Ising model on the trellis lattice, with J₁, J₂, J₂′, J₄, J₅ and h

The infinite trellis lattice has sites (0,0), (0,1), repeated with periods (2,0) and (1,2), with metric R² = x² + 3y². Each site has a spin σ = ±1, and H = Σ J σᵢσⱼ − Σ h σᵢ, counting each pair once, with couplings labelled by symmetry class.

class | R² | example | pairs per site
1 | 3 | (0,0) to (0,1) | 1/2
2 | 4 | (1,−1) to (0,0) | 1
2′ | 4 | (0,0) to (2,0) | 1
4 | 12 | (3,−1) to (0,0) | 1
5 | 13 | (0,0) to (1,2) | 2

Bound the ground-state energy per site, E₀, for (J₁, J₂, J₂′, J₄, J₅, h) = (−3, 2, 2, 2, −2, 2), (4, −2, 1, 1, 1, 3), (5, 4, 1, 2, 1, 9), (3, 2, 3, 1, 1, 14), (6, 3, 2, −2, 1, 5) and (4, 1, 1, −1, 1, 11).

With spatial averages M = ⟨σ⟩ and C = ⟨σᵢσⱼ⟩, the energy per site is E = (1/2)J₁C₁ + J₂C₂ + J₂′C₂′ + J₄C₄ + 2J₅C₅ − hM. An inequality that holds in every state of a small cluster can be averaged over all the cluster's symmetry images. That makes it a linear constraint on these moments in any configuration, periodic or not. Below, a, b, c, … are the values on a cluster's sites, in order, and brackets give the classes of their pairs. Each step adds a constraint that the last optimum violates, and minimizes E again. The steps were picked from a wider search, with the final certificate known.

For (−3, 2, 2, 2, −2, 2), E = −2M − (3/2)C₁ + 2C₂ + 2C₂′ + 2C₄ − 4C₅. Term by term, E ≥ −27/2 at the moments (M, C₁, C₂, C₂′, C₄, C₅) = (1, 1, −1, −1, −1, 1).
On the pair a (3,−1), b (0,0) [in class 4], L₁ = ⟨(1−a)(1−b)⟩ = 1 − 2M + C₄ ≥ 0. It was −2 at the last optimum; now linear programming gives E ≥ −23/2 at (0, 1, −1, −1, −1, 1).
On the triangle a (1,−2), b (0,0), c (2,0) [bc in class 2′; ab, ac in 5], ⟨(b+c−a)²⟩ = 3 + 2C₂′ − 4C₅ ≥ 1, as the sum is odd, so L₂ = 1 + C₂′ − 2C₅ ≥ 0. It was −2; now E ≥ −15/2 at (0, 1, −1, −1, −1, 0).
On (0,0), (0,1), (1,2) [ab in 1; bc in 2; ac in 5], (b+c−a)² ≥ 1 gives L₃ = 1 − C₁ + C₂ − C₅ ≥ 0. It was −1; now E ≥ −6 at (0, 0, −1, −1, −1, 0).
On (1,−1), (−2,0), (0,0) [ac in 2; bc in 2′; ab in 4], (a+b+c)² ≥ 1 gives L₄ = 1 + C₂ + C₂′ + C₄ ≥ 0. It was −2; now E ≥ −29/6 at (0, 1, 1/3, −1/3, −1, 1/3).
The certificate is E + 29/6 = L₁ + (4/3)L₂ + (4/3)L₃ + (2/3)L₄ + (1/6)(1 − C₁) + (1/3)(1 + C₄), in which no term is negative. From above, a search of periodic cells suggests σ = −1 only where x ≡ 0, 1, 2 mod 6 (12-site cell). Per cell 0 of 6, 4 of 12, 8 of 12, 12 of 12 and 8 of 24 pairs are antiparallel, which matches the optimum, so E₀ = −29/6.
Relative to the ordering energy (a uniformly random configuration’s energy minus this one’s), 29/6, the gap went 179%, 138%, 55%, 24%, 0, and dropping one constraint reopens it to 41% (L₁), 55% (L₂), 55% (L₃) or 24% (L₄). For general couplings the multipliers are h/2 on L₁, (J₂′ − J₂ − 2J₅)/3 on L₂, (2J₂ − 2J₂′ − 2J₅)/3 on L₃, (J₂ + 2J₂′ + 2J₅)/3 on L₄, (4J₂′ + 4J₅ − 3J₁ − 4J₂)/6 on (1 − C₁) and (6J₄ − 2J₂ − 4J₂′ − 4J₅ − 3h)/6 on (1 + C₄). Varying h alone, the proof holds for 0 ≤ h ≤ 8/3. Above 8/3 the structure is beaten by σ = −1 only where x ≡ 0, 1 mod 5 (10-site cell), with moments (1/5, 1, 1/5, −3/5, −3/5, 1/5).

For (4, −2, 1, 1, 1, 3), E = −3M + 2C₁ − 2C₂ + C₂′ + C₄ + 2C₅. With L₁ to L₄, E ≥ −9 at (1, −1, 1, −1, 1, −1).
On (0,0), (0,1) [in class 1], L₅ = ⟨(1−a)(1−b)⟩ = 1 − 2M + C₁ ≥ 0. It was −2; now E ≥ −8 at (0, −1, 1, −1, −1, −1).
On (1,−1), (0,0), (2,0) [ab, ac in 2; bc in 2′], (b+c−a)² ≥ 1 gives L₆ = 1 − 2C₂ + C₂′ ≥ 0. It was −2; now E ≥ −6 at (0, −1, 1, 1, −1, −1).
On the sites of L₄, (a+b−c)² ≥ 1 gives L₇ = 1 − C₂ − C₂′ + C₄ ≥ 0. It was −2, but (0, −1, 1/3, −1/3, −1, −1) still reaches −6.
On the sites of L₂, (a+b+c)² ≥ 1 gives L₈ = 1 + C₂′ + 2C₅ ≥ 0. It was −4/3; now E ≥ −14/3 at (0, −1, 1/3, −1/3, −1, −1/3).
The certificate is E + 14/3 = (1/3)L₁ + (7/6)L₅ + (2/3)L₆ + (2/3)L₇ + L₈ + (5/6)(1 + C₁). Take σ = −1 only where 2x + 3y ≡ 0, 1, 5 mod 6 (6-site cell). Per cell 3 of 3, 2 of 6, 4 of 6, 6 of 6 and 8 of 12 pairs are antiparallel, which matches the optimum, so E₀ = −14/3.
Relative to the ordering energy, 14/3, the gap went 93%, 71%, 29%, 29%, 0, and dropping one constraint reopens it to 50% (L₅), 29% (L₆), 29% (L₇) or 29% (L₈). Dropping just L₁ costs nothing. The simpler choice of σ = −1 only where x + y ≡ 0 mod 2 (4-site cell) has moments (0, −1, 1, 1, 1, −1), so the certificate's nonzero term is L₁ = 2, and it lies (1/3)·2 = 2/3 above the lower bound.

For (5, 4, 1, 2, 1, 9), E = −9M + (5/2)C₁ + 4C₂ + C₂′ + 2C₄ + 2C₅. With L₁ to L₈, E ≥ −19/2 at (1, 1, −1, 1, 1, −1).
On (1,−1), (0,0) [in class 2], L₉ = ⟨(1−a)(1−b)⟩ = 1 − 2M + C₂ ≥ 0. It was −2, but (0, −1, −1, 1, −1, −1) still reaches −19/2.
On the sites of L₃, (a+b+c)² ≥ 1 gives L₁₀ = 1 + C₁ + C₂ + C₅ ≥ 0. It was −2; now E ≥ −41/6 at (1/3, −1/3, −1/3, −1/3, −1/3, −1/3).
On the rhombus a (−1,−1), b (1,−1), c (0,0), d (2,0) [ac, bc, bd in 2; ab, cd in 2′; ad in 4], ⟨(a+b+c+d−1)²⟩ = 5 − 8M + 6C₂ + 4C₂′ + 2C₄ ≥ 1, so L₁₁ = 2 − 4M + 3C₂ + 2C₂′ + C₄ ≥ 0. It was −4/3; now E ≥ −63/10 at (2/5, −1/5, −1/5, 1/5, −1/5, −3/5).
On (0,0), (1,2) [in class 5], L₁₂ = ⟨(1−a)(1−b)⟩ = 1 − 2M + C₅ ≥ 0. It was −2/5; now E ≥ −37/6 at (1/3, −1/3, −1/3, 1/3, −1/3, −1/3).
On a (0,0), b (0,1), c (−1,2), d (1,2) [ab in 1; bc, bd in 2; cd in 2′; ac, ad in 5], ⟨(a+b+c+d−1)²⟩ = 5 − 8M + 2C₁ + 4C₂ + 2C₂′ + 4C₅ ≥ 1, so L₁₃ = 2 − 4M + C₁ + 2C₂ + C₂′ + 2C₅ ≥ 0. It was −2/3; now E ≥ −6 at (1/4, −1/2, −1/2, 1/2, −1/2, 0).
The certificate is E + 6 = (13/8)L₁ + (3/4)L₅ + (7/8)L₉ + (3/2)L₁₀ + (3/8)L₁₁ + (1/4)L₁₃. Take σ = −1 only where 4x + y ≡ 0, 2, 7, 9, 10, 15 mod 16 (16-site cell). Per cell 6 of 8, 12 of 16, 4 of 16, 12 of 16 and 16 of 32 pairs are antiparallel, which matches the optimum, so E₀ = −6.
Relative to the ordering energy, 6, the gap went 58%, 58%, 14%, 5.0%, 2.8%, 0, and dropping one constraint reopens it to 9.8% (L₁), 8.3% (L₅), 6.5% (L₉), 25% (L₁₀), 5.0% (L₁₁) or 2.8% (L₁₃). As C₂′ = 1/2 − (3/8)L₁ + (1/4)L₅ − (9/8)L₉ − (1/2)L₁₀ + (3/8)L₁₁ + (1/4)L₁₃, any configuration within ε of E₀ has 1/2 − (9/7)ε ≤ C₂′ ≤ 1/2 + ε.

For (3, 2, 3, 1, 1, 14), E = −14M + (3/2)C₁ + 2C₂ + 3C₂′ + C₄ + 2C₅. With L₁ to L₁₃, E ≥ −49/6 at (2/3, 1/3, 1/3, −1/3, 1/3, 1/3).
On (0,0), (2,0) [in class 2′], L₁₄ = ⟨(1−a)(1−b)⟩ = 1 − 2M + C₂′ ≥ 0. It was −2/3; now E ≥ −7 at (1/2, 0, 0, 0, 0, 0).
The certificate is E + 7 = (3/8)L₁ + (3/2)L₅ + (1/8)L₉ + (5/8)L₁₁ + 2L₁₂ + (7/4)L₁₄. Take σ = −1 only at (0,0), (2,1), with periods (4,0), (2,4) (8-site cell). Per cell 2 of 4, 4 of 8, 4 of 8, 4 of 8 and 8 of 16 pairs are antiparallel, which matches the optimum, so E₀ = −7.
Relative to the ordering energy, 7, the gap went 17%, 0, and dropping one constraint reopens it to 4.3% (L₁), 17% (L₅), 1.0% (L₉), 21% (L₁₂) or 17% (L₁₄). Dropping just L₁₁ costs nothing. For general couplings the multipliers are (6J₄ + h − J₁ − 2J₂ − 2J₂′ − 4J₅)/8 on L₁, J₁/2 on L₅, (2J₂ + 3h − 3J₁ − 6J₂′ − 6J₄ − 12J₅)/8 on L₉, (J₁ + 2J₂ + 2J₂′ + 2J₄ + 4J₅ − h)/8 on L₁₁, 2J₅ on L₁₂ and (2J₂′ + h − J₁ − 2J₂ − 2J₄ − 4J₅)/4 on L₁₄. Varying h alone, the proof holds for 41/3 ≤ h ≤ 19. Above 19 the structure is beaten by σ = +1 everywhere, with moments (1, 1, 1, 1, 1, 1).

For (6, 3, 2, −2, 1, 5), E = −5M + 3C₁ + 3C₂ + 2C₂′ − 2C₄ + 2C₅. With L₁ to L₁₄, E ≥ −7 at (0, −1, 0, −1, 1, 0).
On the sites of L₄, (b+c−a)² ≥ 1 gives L₁₅ = 1 − C₂ + C₂′ − C₄ ≥ 0. It was −1; now E ≥ −73/11 at (1/11, −9/11, −5/11, −5/11, 1, 3/11).
On the sites of L₆, (a+b+c)² ≥ 1 gives L₁₆ = 1 + 2C₂ + C₂′ ≥ 0. It was −4/11; now E ≥ −19/3 at (1/9, −7/9, −1/3, −1/3, 1, 1/9).
On a (0,0), b (2,0), c (0,1), d (2,1), e (−1,2), add these lines, whose means follow the arrows:
  −(a + b + c + d) → −4M
  ac + bd → 2C₁
  ab + cd → 2C₂′
  −2de → −2C₄
  2ae → 2C₅
  bc − ad → 0, in a further class 3, with R² = 7
Over 2⁵ states the least sum is −4, so L₁₇ = 2 − 2M + C₁ + C₂′ − C₄ + C₅ ≥ 0. It was −2/9; now E ≥ −43/7 at (1/7, −5/7, −3/7, −1/7, 1, 1/7).
On the sites of L₄, (a−b+c)² ≥ 1 gives L₁₈ = 1 + C₂ − C₂′ − C₄ ≥ 0. It was −2/7; now E ≥ −6 at (1/8, −3/4, −3/8, −1/4, 7/8, 1/8).
The certificate is E + 6 = L₅ + (1/2)L₁₀ + L₁₆ + (3/2)L₁₇ + (1/2)L₁₈. Take σ = −1 only where x + 3y ≡ 0, 1, 2 mod 6 (12-site cell). Per cell 6 of 6, 8 of 12, 8 of 12, 0 of 12 and 8 of 24 pairs are antiparallel, and the moments are (0, −1, −1/3, −1/3, 1, 1/3), so E₀ = −6.
Relative to the ordering energy, 6, the gap went 17%, 11%, 5.6%, 2.4%, 0, and dropping one constraint reopens it to 6.7% (L₅), 3.3% (L₁₀), 6.7% (L₁₆), 5.6% (L₁₇) or 2.4% (L₁₈). The simpler choice of σ = −1 only where 2x − y ≡ 0, 1 mod 6 (6-site cell) has moments (1/3, −1/3, −1/3, −1/3, 1, 1/3), so the certificate's nonzero term is L₁₀ = 2/3, and it lies (1/2)·(2/3) = 1/3 above the lower bound.

For (4, 1, 1, −1, 1, 11), E = −11M + 2C₁ + C₂ + C₂′ − C₄ + 2C₅. With L₁ to L₁₈, E ≥ −13/2 at (1/2, 0, 0, 0, 1, 0).
On a (−1,−1), b (1,−1), c (0,0), d (2,0), e (0,1), f (2,1), g (−1,2), k (1,2), add:
  −(a + g) − 2(d + f) − 3(b + c + e + k) → −18M
  2df + ce → 3C₁
  bc + ek → 2C₂
  ab + cd + ef + gk → 4C₂′
  −2(ad + fg) → −4C₄
  ae + be + bf + cg + ck + dk → 6C₅
  bk − ag → 0, in a further class 9, with R² = 27
Over 2⁸ states the least sum is −11, so L₁₉ = 11 − 18M + 3C₁ + 2C₂ + 4C₂′ − 4C₄ + 6C₅ ≥ 0. It was −2; now E ≥ −19/3 at (2/3, 1/3, 1/3, 1/3, 1, 1/3).
The certificate is E + 19/3 = (7/4)L₅ + (5/6)L₉ + (3/2)L₁₂ + (2/3)L₁₄ + (1/12)L₁₉ + (2/3)(1 − C₄). Take σ = −1 only where x + 3y ≡ 0 mod 6 (12-site cell). Per cell 2 of 6, 4 of 12, 4 of 12, 0 of 12 and 8 of 24 pairs are antiparallel, which matches the optimum, so E₀ = −19/3.
Relative to the ordering energy, 19/3, the gap went 2.6%, 0, and dropping one constraint reopens it to 42% (L₅), 1.1% (L₉), 16% (L₁₂) or 2.6% (L₁₉). Dropping just L₁₄ costs nothing. For general couplings the multipliers are (J₁ − 2J₂ − 2J₂′ − 4J₅ + h)/4 on L₅, (4J₂ + h − J₁ − 2J₂′ − 4J₅)/6 on L₉, (h − J₁ − 2J₂ − 2J₂′)/2 on L₁₂, (J₂′ + h − J₁ − 2J₂ − 4J₅)/3 on L₁₄, (J₁ + 2J₂ + 2J₂′ + 4J₅ − h)/12 on L₁₉ and (h − J₁ − 2J₂ − 2J₂′ − 3J₄ − 4J₅)/3 on (1 − C₄). Varying h alone, the proof holds for 9 ≤ h ≤ 12. Below 9 the structure is beaten by σ = −1 only where 2x − 3y ≡ 0, 9 mod 16 (8-site cell), with moments (1/2, 0, 0, 0, 1/2, 0). Above 12 it is beaten by σ = +1 everywhere, with moments (1, 1, 1, 1, 1, 1).

The searches whose results were kept took 0.6 s.